Bounds from closed walks for the Hubbard model on a two-dimensional net with four-rings, hexagons and four sites per cell at n = 1

Spin-½ electrons move on an infinite two-dimensional lattice with sites A, B, C and D in each cell. Each cell's bonds, with the far end's cell offset in brackets, are of five types:
  α: A–B, C–B(0,1), with t = 1
  β: A–D, C–D(0,1), with t = 1
  γ: B–D(1,0), with t = 1
  δ: B–B(0,1), with t = 1
  ζ: A–C, with t = 2
Coordination numbers are 3 for A, C and D, and 5 for B.

  H = −Σ_bonds t T_ij + Σ_sites U d_i,

with T_ij = Σ_σ (c†_iσ c_jσ + h.c.), n_i = n_i↑ + n_i↓ and d_i = n_i↑ n_i↓. Here U = 6. There is n = 1 electron per site, and e is the ground-state energy per site. What do closed walks prove about e and ⟨d⟩?

Bounds are rounded outwards (lower ones down, upper ones up). Gaps come from the printed bounds, as does the percentage after “at least”, which is rounded down.

The Langer–Mattis bound. The lattice is bipartite, so averaging over particle–hole conjugation makes every ⟨n_iσ⟩ = ½. Then b_iσ = (2n_i,−σ − 1)c_iσ has {b, b†} = 1 and ⟨{c, b†}⟩ = 0, so c and b obey Pauli's principle as two orbitals would. Since d = (c†b + b†c)/4 + n_σ/2, H is quadratic in them apart from U/4 per site, and a level ε of the hopping matrix gives the block [[ε, 0.75], [0.75, 0]] for each spin. Filling the negative levels gives
  e ≥ 1.5 − avg √(ε² + 2.25),
where avg is the mean over that matrix's spectrum. The Fermi sea in a staggered magnetic field ±Δ has ⟨d_i⟩ = ¼ − m_i², m_i being its staggered shift of ⟨n_i↑⟩. With |U|m² ≥ 2Δm − Δ²/|U|,
  e ≤ 1.5 + Δ²/6 − avg √(ε² + Δ²).

At wave vector k the levels solve ε⁴ + (2 cos k₂)ε³ − 9ε² + (4 cos k₁ − 4 cos k₂)ε + 8 − 4 cos(k₁ + k₂) − 4 cos(k₁ − k₂) + 4 cos 2k₂ = 0. Let w count the walks of j steps to each site, weighted by the product of their t. Then Σw², averaged over the start, is M_2j = avg ε^2j.
  From A (and likewise C), by j:
    1: 2 on C; 1 on B, D. Σw² = 6.
    2: 6 on A; 3 on B(0,1); 2 on C(0,−1), D(0,1); 1 on B(−1,0), B(0,−1), D(1,0). Σw² = 56.
    3: 17 on C; 13 on B; 9 on D; 5 on A(0,−1), A(0,1); 3 on B(−1,1), B(0,2), D(1,1); 1 on B(−1,−1), C(−1,−1), A(−1,0), B(0,−2), C(0,−2), C(1,−1), D(1,−1), A(1,0). Σw² = 624.
    4: 56 on A; 41 on B(0,1); 32 on C(0,−1); 25 on D(0,1); 21 on B(0,−1); 15 on B(−1,0), D(1,0); 13 on C(0,1); 7 on D(0,−1); 5 on C(−1,0), C(1,0); 3 on 9 sites; 2 on D(−1,0), B(1,0); 1 on 6 sites. Σw² = 7720.
  From B, by j:
    1: 1 on B(0,−1), C(0,−1), A, B(0,1), D(1,0). Σw² = 5.
    2: 5 on B; 3 on A(0,−1), C; 2 on D; 1 on B(0,−2), C(0,−2), A(0,1), B(0,2), C(1,−1), D(1,−1), A(1,0), D(1,1). Σw² = 55.
    3: 13 on C(0,−1), A; 11 on B(0,−1), B(0,1); 7 on D(1,0); 4 on D(0,−1), D(0,1); 3 on A(0,−2), C(0,1), A(1,−1), C(1,0); 2 on B(−1,0), B(1,0); 1 on B(0,−3), C(0,−3), A(0,2), B(0,3), C(1,−2), D(1,−2), A(1,1), D(1,2). Σw² = 713.
    4: 55 on B; 41 on A(0,−1), C; 28 on D; 21 on C(0,−2), A(0,1); 17 on B(0,−2), B(0,2); 15 on 4 sites; 6 on 4 sites; 4 on D(0,−2), D(0,2); 3 on 4 sites; 2 on 3 sites; 1 on 8 sites. Σw² = 9763.
  From D, by j:
    1: 1 on B(−1,0), C(0,−1), A. Σw² = 3.
    2: 3 on D; 2 on A(0,−1), B, C; 1 on B(−1,−1), C(−1,−1), A(−1,0), B(−1,1). Σw² = 25.
    3: 9 on C(0,−1), A; 7 on B(−1,0); 4 on B(0,−1), B(0,1); 3 on A(−1,−1), C(−1,0), D(0,−1), D(0,1); 2 on D(−1,0), D(1,0); 1 on B(−1,−2), C(−1,−2), A(−1,1), B(−1,2). Σw² = 291.
    4: 28 on B; 25 on 3 sites including the start; 15 on 4 sites; 7 on C(0,−2), A(0,1); 4 on 6 sites; 3 on A(−1,−2), C(−1,1); 2 on 3 sites; 1 on 6 sites. Σw² = 3789.
Carried on to j = 6, this gives M_2 = (2 × 6 + 5 + 3)/4 = 5, M_4 = (2 × 56 + 55 + 25)/4 = 48, M_6 = (2 × 624 + 713 + 291)/4 = 563, M_8 = (2 × 7720 + 9763 + 3789)/4 = 7248, M_10 = 98625 and M_12 = 1392576.

In x = ε², the square root has negative even derivatives and positive odd ones. So Gauss's quadrature overestimates its mean, and Radau's, with an extra node at x = 0, underestimates it.
  One Gauss node, at M_2: e ≥ 1.5 − √(5 + 2.25) ≥ −1.1926.
  One Radau node, at M_4/M_2 = 9.6 with weight M_2²/M_4 = 25/48, and Δ = 2.4: 1.5 + 0.96 − (23/48) × 2.4 − (25/48)√(9.6 + 5.76) gives e ≤ −0.7312.
More nodes are zeros of the orthogonal polynomials P_(j+1) = εP_j − a_j P_(j−1), with a_j = 5, 4.6, 511/115, 46915/11753, ≈4.8747, ≈3.5562. Numbers marked ≈ are rounded from exact fractions, which the later steps use. An equation with ≈ has rounded coefficients, and the nodes solve the exact one. Each sum is of weight × square root, and its bound is certified from unrounded values.
  Gauss, to M_6: 23x² − 323x + 511 = 0 at 1.81718 and 12.22630; 0.69423 × 2.01673 + 0.30577 × 3.80477 ≈ 2.56346, so e ≥ −1.0635.
  Radau, to M_8, Δ = 2.3: 511x² − 9216x + 30935 = 0 at 4.45919 and 13.57603; 0.30331 × 2.30000 + 0.48901 × 3.12237 + 0.20768 × 4.34350 ≈ 3.12654, so e ≤ −0.7448.
  Gauss, to M_10: x³ − 22.91x² + 129x − 108.3 ≈ 0 at 1.01417, 7.33318 and 14.56259; 0.52926 × 1.80670 + 0.33087 × 3.09567 + 0.13987 × 4.10032 ≈ 2.55399, so e ≥ −1.0540.
  Radau, to M_12, Δ = 2.3: x³ − 26.466x² + 193.13x − 323.59 ≈ 0 at 2.38436, 8.99628 and 15.08551; 0.20180 × 2.30000 + 0.42770 × 2.77026 + 0.26424 × 3.77972 + 0.10626 × 4.51392 ≈ 3.12738, so e ≤ −0.7457.
Walks of 16 steps give −1.0530 ≤ e ≤ −0.7457, and of 24 or 32 steps give −1.0529 ≤ e ≤ −0.7457, in <0.1 s. By Radau's rule the lower formula is at most −1.0528.

Anderson's bound instead spreads one cell of H − μN over equivalent terms of an operator h on the sites A00 B00 C00 D00 B01 D10, numbered from 1, and takes its lowest level over all particle numbers. Sites are named by position, so B10 is site B of cell (1,0). The best weights, at μ = 3, round to
  h = −1.76 T_12 − 0.24 T_35 − 2 T_14 − T_26 − T_25 − 2 T_13 + 11.28 d_1 + 0.72 d_3 + 6.31 d_2 − 0.31 d_5 + 4.07 d_4 + 1.93 d_6 − 5.64 n_1 − 0.36 n_3 − 3.15 n_2 + 0.15 n_5 − 2.03 n_4 − 0.97 n_6.
With 0, 1, 2, … electrons the lowest levels are about 0.00, −7.64, −12.40, −14.78, −16.27, −16.84, −16.956, −16.85, −16.28, −14.79, −12.41, −7.65, 0.00. The proved minimum gives e ≥ [−16.9561 + 3 × 4]/4 ≥ −1.2391.
Below, U varies, and the best bounds' gap is relative to |upper bound|.
U | Langer–Mattis | cluster | upper bound | gap
1.5 | −1.6211 | −1.9920 | −1.5650 | 3.6%
3 | −1.3815 | −1.6951 | −1.1997 | 15%
6 | −1.0529 | −1.2391 | −0.7457 | 41%
12 | −0.6910 | −0.7329 | −0.4040 | 71%
24 | −0.3927 | −0.3774 | −0.2066 | 83%
The cluster is better at U = 24. At large U the two formulas tend to −10/|U| and −5/|U|.

At U = 6, a matrix-product state of bond dimension 120 on independent strips improves the upper bound to −0.8222, so at least 24% of the gap between the two 32-step bounds lies on the upper side. Thus −1.0529 ≤ e ≤ −0.8222. The lower bound comes from walks of 32 steps, by a separate certificate that is not shown. Since e is concave in U with slope ⟨d⟩, the chord to U = 24 gives ⟨d⟩ ≥ (−0.3774 + 0.8222)/18 ≥ 0.024, and that to U = 1.5 gives ⟨d⟩ ≤ (−0.8222 + 1.6211)/4.5 ≤ 0.178. Uncertified, the lower formula's slope is 0.087, and the best trial state has 0.089.